Sums of squares for the gap of a qutrit chain with a matrix-product ground state

On an infinite chain with the states |0⟩, |1⟩, |2⟩, Ω has amplitudes ⋯A(s₁)A(s₂)⋯, where
A(0) = [[1,0], [−1,0]]
A(1) = [[1,1], [1,1]]
A(2) = [[1,1], [1,−1]]
In H = Σhᵢ, each h = 3P₁ + 2P₂ acts on 2 adjacent sites. The P's project on the spans of these orthogonal vectors (squared norms in brackets):
P₁: φ₁ = |10⟩ (1)
P₂: φ₂ = |01⟩ − |02⟩ (2); φ₃ = 2|00⟩ + |11⟩ − |21⟩ − |22⟩ (7); φ₄ = |01⟩ + |02⟩ − |12⟩ + 2|20⟩ − |21⟩ + |22⟩ (9); φ₅ = 54|00⟩ − 35|01⟩ − 35|02⟩ − 36|11⟩ − 28|12⟩ + 56|20⟩ + 71|21⟩ + |22⟩ (15624)
Bound the bulk gap Δ.

All bounds are rounded outwards (lower ones down, upper ones up). The percentage width comes from the printed bounds, as does the percentage after “at least”, which is rounded down.

The entries of A(s₁)A(s₂) give the 2-site states that occur in Ω:
(1,1): |00⟩ + |01⟩ + |02⟩ + 2|11⟩ + 2|12⟩ + 2|21⟩ + 2|22⟩
(1,2): |01⟩ + |02⟩ + 2|11⟩ + 2|21⟩
(2,1): −|00⟩ − |01⟩ − |02⟩ + 2|11⟩ + 2|12⟩ + 2|20⟩
(2,2): −|01⟩ − |02⟩ + 2|11⟩ + 2|22⟩
They span 4 of 9 dimensions. Products of length 2 span all 2×2 matrices and 3 sites have exactly 4 zero-energy states. So on any longer stretch those differ only by their end indices, and Ω is the infinite chain's only one.

The transfer map E(X) = ΣA(s)XA(s)ᵀ is [[3,2,2,2], [1,0,2,0], [1,2,0,0], [3,0,0,2]] on X₁₁,X₁₂,X₂₁,X₂₂. From (x + 2)(x − 2)(x² − 5x − 4) = 0 its top eigenvalue is λ = (5 + √41)/2, with left eigenvector L = [[1,0.5403], [0.5403,0.5403]] and right R = [[1,0.2702], [0.2702,0.8105]]. The next in modulus is 2, so the correlation length is 0.955.

Upper bound. Superpose, with phases zˣ = e^(ikx), the states in which site x has B in place of A, where B(0) = 2e₁₁, B(1) = e₂₁, B(2) = −e₁₁ + 2e₁₂ + 2e₂₁ + 4e₂₂ in matrix units eᵢⱼ. A term of H feels only the copies with B under it, and each φ contributes (from unrounded λ, L and R, here and below):
φ | N = ⟨φ|BA + zAB⟩ | weight × tr(N†LNR)/‖φ‖²
φ₁ | 2ze₁₁ + (1+2z)e₂₁ | 33.0721845 + 12.9674982 cos k
φ₂ | ze₁₁ − 2ze₁₂ − ze₂₁ + 2ze₂₂ | 1.45318721
φ₃ | (2+3z)e₁₁ + (2−6z)e₁₂ + (−11+z)e₂₁ + (−3+2z)e₂₂ | 21.4892381 − 8.84935402 cos k
φ₄ | (−2+2z)e₁₁ + 2ze₁₂ + (−5+2z)e₂₁ + (−9−10z)e₂₂ | 25.2951177 + 7.54861281 cos k
φ₅ | (−128+263z)e₁₁ + (−72−232z)e₁₂ + (256−169z)e₂₁ + (360−100z)e₂₂ | 18.9853236 − 11.6581191 cos k
The sum 100.30 + 0.0086379 cos k, over λ²tr(LR) = 56.233, is the energy per site: 1.783 at k = π. Less their component 0.561 along Ω, copies 0,1,2,3 sites apart overlap by 2.12, −0.583, 0.297, −0.0725, and the Fourier sum of all overlaps is the squared norm per site, 4.133. So Δ ≤ 0.432. The single mode Σₓe^(ikx)(Oₓ − ⟨O⟩)Ω with O = |1⟩⟨2| and k = π gives 1.33. Optimizing B on 1, 2, 3, 4, 5 sites (8, 24, 72, 216, 648 parameters, 3 s) gives Δ ≤ 0.412, 0.391, 0.389, 0.389, 0.389 at k = π.

Lower bounds. Let εₘ be the least nonzero level of m consecutive terms with open ends. Terms more than 1 apart commute, so their products are ≥ 0, and ‖h‖ ≤ 3. Squaring the block and adding its translates, as Knabe did, then gives Δ ≥ (mεₘ − 3)/(m − 1), which no length below makes positive. More flexibly, a semidefinite program makes Σᵢⱼhᵢhⱼ/(m − |i − j|) − γΣhᵢ/m + Y⊗1 − 1⊗Y ≥ 0 on the block, where Y acts on the excited states of m − 1 terms, within each class of strings that they connect. Over all translates Y cancels and only distant products are missing, so H² ≥ γH and Δ ≥ γ.
m | largest matrix | εₘ ≥ | unknowns in Y | γ | seconds
2 | 27 | 0.3246 | 11 | fails (≈ −0.57) | 0.01
3 | 81 | 0.3282 | 276 | 0.284 | 0.1
4 | 243 | 0.3079 | 3003 | 0.376 | 10

What mattered at m = 3. Each version of that inequality is limited by a worst block state (uncertified), whose products at distance 0, 1, … add up to about the best γ, in units of its energy. With Y = 0 it has 2, 46, 52% of its energy on successive terms, whereas Y forces equal shares.
version | % of its energy in the leading parts of h | products by distance | γ
Y = 0 | P₂: 75, P₁: 25 | 2.246, −2.850, 0.030 | none
no products beyond distance 1 | P₂: 84, P₁: 16 | 2.156, −2.364 | none
full | P₂: 91, P₁: 9 | 2.092, −1.924, 0.116 | 0.284
The best trial state puts 17, 83% of its energy in P₁, P₂.

So 0.376 ≤ Δ ≤ 0.389, a width of 3.3% of the upper bound. The level ε₄ ≤ 0.3080, with 6, 17, 40, 37% of its energy on successive terms, lies at least 18% below Δ: the ends put it inside the bulk gap. A ring of 9 sites has gap 0.420 (uncertified), but these bounds are for the infinite chain.